One electron on the bare nuclei of C₃H₈ClN (SMILES CNC(C)Cl)

The 13 nuclei of C₃H₈ClN are fixed by this idealized Z-matrix, in bohr and degrees:
C1
N2 C1 2.75
C3 N2 2.75 C1 112
C4 C3 2.9 N2 110 C1 160
Cl5 C3 3.35 N2 107 C1 −80
H6 C1 2.05 N2 111 C3 −60
H7 C1 2.05 N2 112 C3 60
H8 C1 2.05 N2 109 C3 180
H9 N2 1.95 C1 109 H6 180
H10 C3 2.05 N2 112 C1 40
H11 C4 2.05 C3 111 N2 −60
H12 C4 2.05 C3 112 N2 60
H13 C4 2.05 C3 111 N2 180
One nonrelativistic electron in ℝ³ has H = −½Δ − Σ Zᵢ/rᵢ in atomic units. We enclose the deepest levels of this ion, C₃H₈ClN⁴⁹⁺.

Bounds are rounded outwards (lower ones down, upper ones up). Percentages come from the printed numbers.

Near a nucleus Z, the other 12 attract by Φ + U₁ + U₂ + …, where the multipole Uₗ has the angular mean square (Mₗrˡ)²/(2l+1), so M₁ is the field. Its 1s level should be near e = −Z²/2 − Φ. Distances are shown rounded, but all sums use them unrounded.
Cl5: Φ = 6/6.05 + 7/4.92 + 6/3.35 + 6/5.14 + 1/7.04 + 1/5.39 + 1/7.74 + 1/4.85 + 1/4.47 + 1/6.97 + 1/5.53 + 1/5.57 ≈ 6.765, so e ≈ −151.265. The fields, 0.53 from C3, 0.29 from N2, 0.23 from C4, 0.16 from C1 and 8 more, combine to M₁ = 1.28; M₂ = 0.244 and M₃ = 0.053.

Cutting space into disjoint balls and their exterior, with Neumann conditions, lowers every level. For a nucleus alone in a ball of radius d, the slopes of hydrogen's regular s and p solutions at Zd give floors, in units of Z²: Cl (d = 0.9) has its first two levels above −0.501×289 and −0.126×289; N (d = 0.7) has no level under −0.508×49; C (d = 0.7) has no level under −0.522×36; H (d = 0.6) has no level under −2.557. In Cl5's ball the others attract by at most Σ Z/(distance − 0.9) ≈ 6/5.15 + 7/4.02 + 6/2.45 + 6/4.24 + 1/6.14 + 1/4.49 + 1/6.84 + 1/3.95 + 1/3.57 + 1/6.07 + 1/4.63 + 1/4.67, which rounds up to 8.5. The exterior's potential is harmonic, so it is lowest on some ball's surface. For each ball, here are that attraction, the floors under its first two levels, and the floor under the potential on its surface.
ball | others | first | second | surface
C1 | 12.3 | −31.1 | – | −20.9
N2 | 14.1 | −39.0 | – | −24.1
C3 | 16.7 | −35.5 | – | −25.3
C4 | 12.5 | −31.3 | – | −21.1
Cl5 | 8.5 | −153.3 | −45.0 | −27.4
H9 (the worst H) | 15.7 | −18.3 | – | −17.4
So at most one level lies under ρ = −45, set by Cl5's second level, and the ground energy is at least −153.3, against −1250 for the united atom. The balls tried give no ρ a full hartree above the 1s levels of C and N, so those aren't enclosed.

With that count, Temple's lower bound lies about σ²/(−45 − e) under the energy of a trial function with variance σ². A plain 1s has σ² ≈ M₁²/Z² + 9M₂²/2Z⁴ + 45M₃²/Z⁶. The factor 1 + Σ Uₗ(1/(lZ²) + r/((l+1)Z)), over l ≤ L, cancels those multipoles and gains about 9M₁²/4Z⁴ + 15M₂²/2Z⁶ + 525M₃²/8Z⁸.
Cl5: σ² ≈ 1.28²/289 + 0.244²/18560 + 0.053²/536390 ≈ 0.0057, and with every remainder bounded it is at most 0.0057, costing 0.0057/106 = 5.4×10⁻⁵. Polarizing gains 4.4×10⁻⁵ + 1.8×10⁻⁸ + 2.6×10⁻¹¹, and leaves σ² ≤ 3.5×10⁻⁶, 2.0×10⁻⁸, 1.4×10⁻⁸ for L = 1, 2, 3.

Temple's and Ritz's bounds take 0.1 s of interval arithmetic. The table has the level's enclosure without polarization, its widths before rounding as L grows, and the best enclosure.
level | near | L=0 | widths at L=1, 2, 3 | best | width/Φ
1 | Cl5 | [−151.264925, −151.264870] | 3×10⁻⁸, 2×10⁻¹⁰, 1×10⁻¹⁰ | [−151.264914860, −151.264914859] | 1×10⁻⁸%

To more digits Cl5's e is in [−151.2648710, −151.2648709], so level 1 lies between 4.38×10⁻⁵ and 4.40×10⁻⁵ below it. The balls' −153.3 was 1.3% too low.